The spatial extent of thiazole from energy bounds alone

Thiazole, C₃H₃NS, is the planar ring S–CH–N–CH–CH, numbered 1 to 5 in that order. The ring atoms lie on a circle in the yz plane, with z pointing from its centre to S1 and numbers increasing from +z towards +y, and outside bonds are radial. It has S1–C2 = 1.73, C2–N3 = 1.31, N3–C4 = 1.35, C4–C5 = 1.39, C5–S1 = 1.71 and C–H = 1.09 Å. Ĥ is the Coulomb Hamiltonian of 6 π electrons (38 more are frozen) in 5 orbitals: π₁² π₂² π₃² of Hartree–Fock (RHF) in cc-pVDZ, and the 2 virtual π combinations closest to the STO-3G space. Its rounded integrals define a finite-basis problem, not the continuum one. Energies are in mEh, with totals counted from E(RHF) = −567.303 Eh. The Fock levels are π₁ −560 (26% on N3), π₂ −385 (50% on S1), π₃ −340 (31% each on C4 and C5), π₄ 197 (36% on C2) and π₅ 332 (40% on C4). Percentages are uncertified weights of orbitals on atoms and, below, of vectors in excitations i → a of the RHF determinant (only the largest are listed).

ψ is the lowest of 50 ¹A′ states (in Cs), and A is the spatial extent, Σr² over the 6 active electrons, about the centre of nuclear charge (in a₀²). Operators are projected on these states. Enclose ⟨A⟩ in ψ from the concavity of the lowest energy of Ĥ + λA, using a sharp floor under the second level and these trial states, found anew at each λ in fixed orbitals: Ritz vectors in the Hartree–Fock determinant's Krylov spaces. Bounds are rounded outwards. Widths are taken from the printed bounds; other table entries, intermediate steps and diagnostics use unrounded values.

As exceptions, the worked example's bounds on ⟨A⟩, its δ, each λ* and ratios quoted in the text come from the printed numbers. The Ritz bound U is rounded up, and Temple's L down.

Shell by shell, RHF gives 2×8.774 (π₁) + 2×9.687 (π₂) + 2×10.280 (π₃) ≈ 57.48. A's spectrum lies between A₋ = 52.96 and A₊ = 58.81. With ψ as a trial state, the lowest ¹A′ level of Ĥ + λ(A − 57.48) obeys E₀(λ) ≤ E₀(0) + λ(⟨A⟩ − 57.48). So ⟨A⟩ is enclosed by a Ritz bound U ≥ E₀(0) and Temple's L = E − σ²/(β − E) ≤ E₀(±λ), where E and σ are a trial state's mean energy and spread. β is the second level (at λ = 0, 32% π₂ → π₄) rounded down, and is proved by an untimed Cholesky factorization after lifting the lowest state. λ is in mEh per a₀².

Krylov 4 (4 functions) has U = −49.691. At λ = 20, L = −52.3121 − 14.900²/(219 + 52.3121) ≈ −53.131, so ⟨A⟩ ≥ 57.48 + (−53.131 + 49.691)/20 ≈ 57.30. At λ = −20, L = −48.0451 − 10.424²/(273 + 48.0451) ≈ −48.384, so ⟨A⟩ ≤ 57.48 + (−49.691 + 48.384)/20 ≈ 57.42.
λ | E | σ | β | L | ⟨A⟩
−100 | −49.379 | 9.50 | 365 | −49.597 | ≤ 57.48
−50 | −47.183 | 8.97 | 310 | −47.409 | ≤ 57.44
−20 | −48.045 | 10.4 | 273 | −48.384 | ≤ 57.42
−10 | −48.753 | 11.3 | 260 | −49.166 | ≤ 57.43
−5 | −49.193 | 11.8 | 253 | −49.653 | ≤ 57.48
0 | −49.691 | 12.3 | 247 | −50.204 | –
5 | −50.251 | 12.9 | 240 | −50.825 | ≥ 57.25
10 | −50.873 | 13.5 | 233 | −51.518 | ≥ 57.29
20 | −52.312 | 14.9 | 219 | −53.131 | ≥ 57.30
50 | −58.336 | 20.0 | 176 | −60.044 | ≥ 57.27
100 | −75.207 | 32.4 | 97 | −81.316 | ≥ 57.16

Summed over excited states, the uncertified curvature −E₀″(0) is χ = 2×0.397²/389 (20% π₃ → π₅) + 2×0.232²/468 (54% π₂ → π₅) + 2×0.448²/520 (45% π₁ → π₄) + 2×0.273²/631 (20% π₂² → π₄²) + … ≈ 0.00253. If the uncertainty δ = U − L(0) = 0.513 and χ stayed constant, ±λ would give a width of 2δ/λ + χλ, which is least, 0.10, at λ* = √(1.026/0.00253) ≈ 20. Of the actual 0.12, rounding aside, about 48% comes from curvature, 37% from the errors of L and the rest from the error of U. Upper bounds E cannot replace L: doing so at λ = ±1 would claim [57.3730, 57.3755], and miss the true 57.3709.

For each trial space, trying round λ in a range set by λ*, the excitation gap and A's spread, and with the width in units of 0.112, the distance from RHF's 57.483 to the uncertified true 57.371:
trial | dimension | ms each | δ | λ* | best λ tried | lower | upper | width
RHF | 1 | <0.1 | 160 | 360 | 50, −200 | A₋ | 58.3 | 48
Krylov 2 | 2 | 0.2 | 16 | 110 | 50, −100 | 56.79 | 57.60 | 7.2
Krylov 4 | 4 | 0.3 | 0.51 | 20 | ±20 | 57.30 | 57.42 | 1.1
Krylov 6 | 6 | 0.4 | 0.021 | 4.1 | ±5 | 57.359 | 57.382 | 0.21
Krylov 8 | 8 | 0.6 | 0.00038 | 0.55 | ±0.5 | 57.3694 | 57.3723 | 0.026

From Krylov 4 to Krylov 8, δ shrinks 1300-fold and the width 41-fold. The RHF value, 57.48256, is first excluded by Krylov 4, and Krylov 8 proves that correlation in this space lowers ⟨A⟩ by 0.1102 to 0.1132 a₀². Of the uncertified shift, −0.112, changes of occupation (chiefly π₁ −0.031, π₂ −0.033, π₃ −0.067, π₄ +0.077 and π₅ +0.053) supply −0.105. The other −0.007 is off-diagonal, A_pq times the density matrix, with its largest terms from π₁–π₂ (2×0.292×(−0.0201) ≈ −0.012), π₃–π₅ (2×0.449×0.00666 ≈ 0.0060) and π₂–π₃ (2×0.144×0.0206 ≈ 0.0059).